The second heavy-hole miniband of a Ge/SiGe superlattice with eight layers in 19.2 nm

At zero in-plane momentum, a heavy hole's envelope u(z) has H = −(d/dz) p (d/dz) + V, with p = (38.1/m) meV nm² for a relative mass m. These model layers repeat without end:

layer | material | d (nm) | V (meV) | m
1 | Si0.3Ge0.7 | 1 | 210 | 0.22
2 | Ge | 3 | 0 | 0.2
3 | Si0.3Ge0.7 | 0.5 | 210 | 0.22
4 | Ge | 4 | 0 | 0.2
5 | Si0.3Ge0.7 | 1.2 | 210 | 0.22
6 | Ge | 4 | 0 | 0.2
7 | Si0.3Ge0.7 | 1.5 | 210 | 0.22
8 | Ge | 4 | 0 | 0.2

Enclose miniband 2 for all Bloch vectors, in meV.

All bounds are rounded outwards (lower ones down, upper ones up). Widths, gaps and percentages come from the printed bounds.

A free (Neumann) cut lets u jump, so it can only lower the levels. A hard (Dirichlet) one forces u = 0, and can only raise them. Neither leaves any dependence on the Bloch vector. Cutting all eight interfaces leaves boxes with levels V + p(jπ/d)², from j = 0 if free and j = 1 if hard. Here p ≈ 173.18, 191, 173.18, 191, 173.18, 191, 173.18, 191 and pπ²/d² ≈ 1709, 209, 6837, 118, 1187, 118, 760, 118. Rounded outwards, the free levels start 0, 0, 0 and the hard ones 118, 118, 118.

Cutting through the middles of layers 1, 3, 5 and 7 leaves four wells.

between layers | lowest free levels ≥ | lowest hard levels ≤
1 and 3 | 34.3, 209.2 | 132.5
3 and 5 | 26.7, 143.2 | 80.1
5 and 7 | 36.8 | 68.1, 272.1
7 and 1 | 35.0 | 70.2, 280.4

Sorted, these put miniband 2 in [34.3, 70.2] and miniband 3 above 35.0, which doesn't separate them.

Each level is certified by a count. A layer's solution with end values u and w gives ⟨H − E⟩ = a(u² + w²) − 2buw, where q = √(|E − V|/p), a = pq cot qd and b = pq/sin qd (hyperbolic if E < V). Adding these forms gives an exact Schur complement, a cyclic matrix in which neighbouring interfaces couple by −b (the last by +b if u is antiperiodic). So the levels below E number Σ ⌊qd/π⌋, over layers with E > V, plus that matrix's negative pivots (Wittrick–Williams).

By Floquet theory the bottom of miniband 2 is the second antiperiodic level. At E = 41, with p and q unrounded in the later columns:

layer | E − V | q | qd | a | b
1 | −169 | 0.9879 | 0.988 | 226.16 | 147.92
2 | 41 | 0.4639 | 1.392 | 15.99 | 89.81
3 | −169 | 0.9879 | 0.494 | 374.08 | 332.67
4 | 41 | 0.4639 | 1.856 | −25.88 | 92.09
5 | −169 | 0.9879 | 1.185 | 206.33 | 115.34
6 | 41 | 0.4639 | 1.856 | −25.88 | 92.09
7 | −169 | 0.9879 | 1.482 | 189.71 | 81.98
8 | 41 | 0.4639 | 1.856 | −25.88 | 92.09

From the interface before layer 1, the diagonal is 200.28, 242.15, 390.07, 348.20, 180.45, 180.45, 163.83, 163.83 and the corner entry 92.09. These rounded entries have pivots 200, 133, 329, 12.2, −514, 206, 123, 0.69, of the same signs as the exact ones, so the count is 0 + 1 = 1 and the bottom is above 41.

The top of miniband 2 is the second periodic level. At E = 48.3:

layer | E − V | q | qd | a | b
1 | −161.7 | 0.9663 | 0.966 | 224.000 | 148.904
2 | 48.3 | 0.5035 | 1.511 | 5.782 | 96.097
3 | −161.7 | 0.9663 | 0.483 | 372.903 | 333.247
4 | 48.3 | 0.5035 | 2.014 | −45.549 | 106.188
5 | −161.7 | 0.9663 | 1.160 | 203.855 | 116.419
6 | 48.3 | 0.5035 | 2.014 | −45.549 | 106.188
7 | −161.7 | 0.9663 | 1.449 | 186.854 | 83.132
8 | 48.3 | 0.5035 | 2.014 | −45.549 | 106.188

From the interface before layer 1, the diagonal is 178.451, 229.782, 378.685, 327.354, 158.306, 158.306, 141.305, 141.305 and the corner entry −106.188. These rounded entries have pivots 178, 106, 291, −54.0, 367, 121, 48.4, −0.052, of the same signs as the exact ones, so the count is 0 + 2 = 2 and the top is below 48.3.

Bisecting on the same count gives the levels for each choice of cut:

cut at | bottom ≥ | top ≤ | excess over the last row's width | time
every interface | 0 | 118 | 1523% | –
every barrier | 34.3 | 70.2 | 394% | 0.6 s
middle of layer 1 only | 37.9 | 49.3 | 57% | 0.2 s on average
middle of layer 2 only | 38.91 | 48.54 | 32% | –
middle of layer 3 only | 36.2 | 50.6 | 98% | –
middle of layer 4 only | 37.7 | 51.5 | 90% | –
middle of layer 5 only | 39.05 | 48.42 | 29% | –
middle of layer 6 only | 40.68 | 48.75 | 11% | –
middle of layer 7 only | 41.00 | 50.91 | 36% | –
middle of layer 8 only | 40.93 | 50.81 | 36% | –
no cut | 41.03 | 48.30 | – | 0.1 s

The free cut in layer 3 loses about 4.8 at the bottom. Adding γu² just after it and subtracting γu² just before it changes nothing in the uncut crystal, but makes the bound 40.98 at γ = −240, 41.03 at γ = −480 and 41.02 at γ = −970 meV nm. These γ are chosen from the uncut crystal's edge state, as about half, once and twice its p(du/dz)/u ≈ −484 there.

With no cut, the bottom is also at most 41.04 and the top at least 48.29, so the width lies in [7.25, 7.27]. Miniband 1 ends in [33.75, 33.76], so the gap below lies in [7.27, 7.29]. Miniband 3 starts in [51.49, 51.50], so the gap above lies in [3.19, 3.21].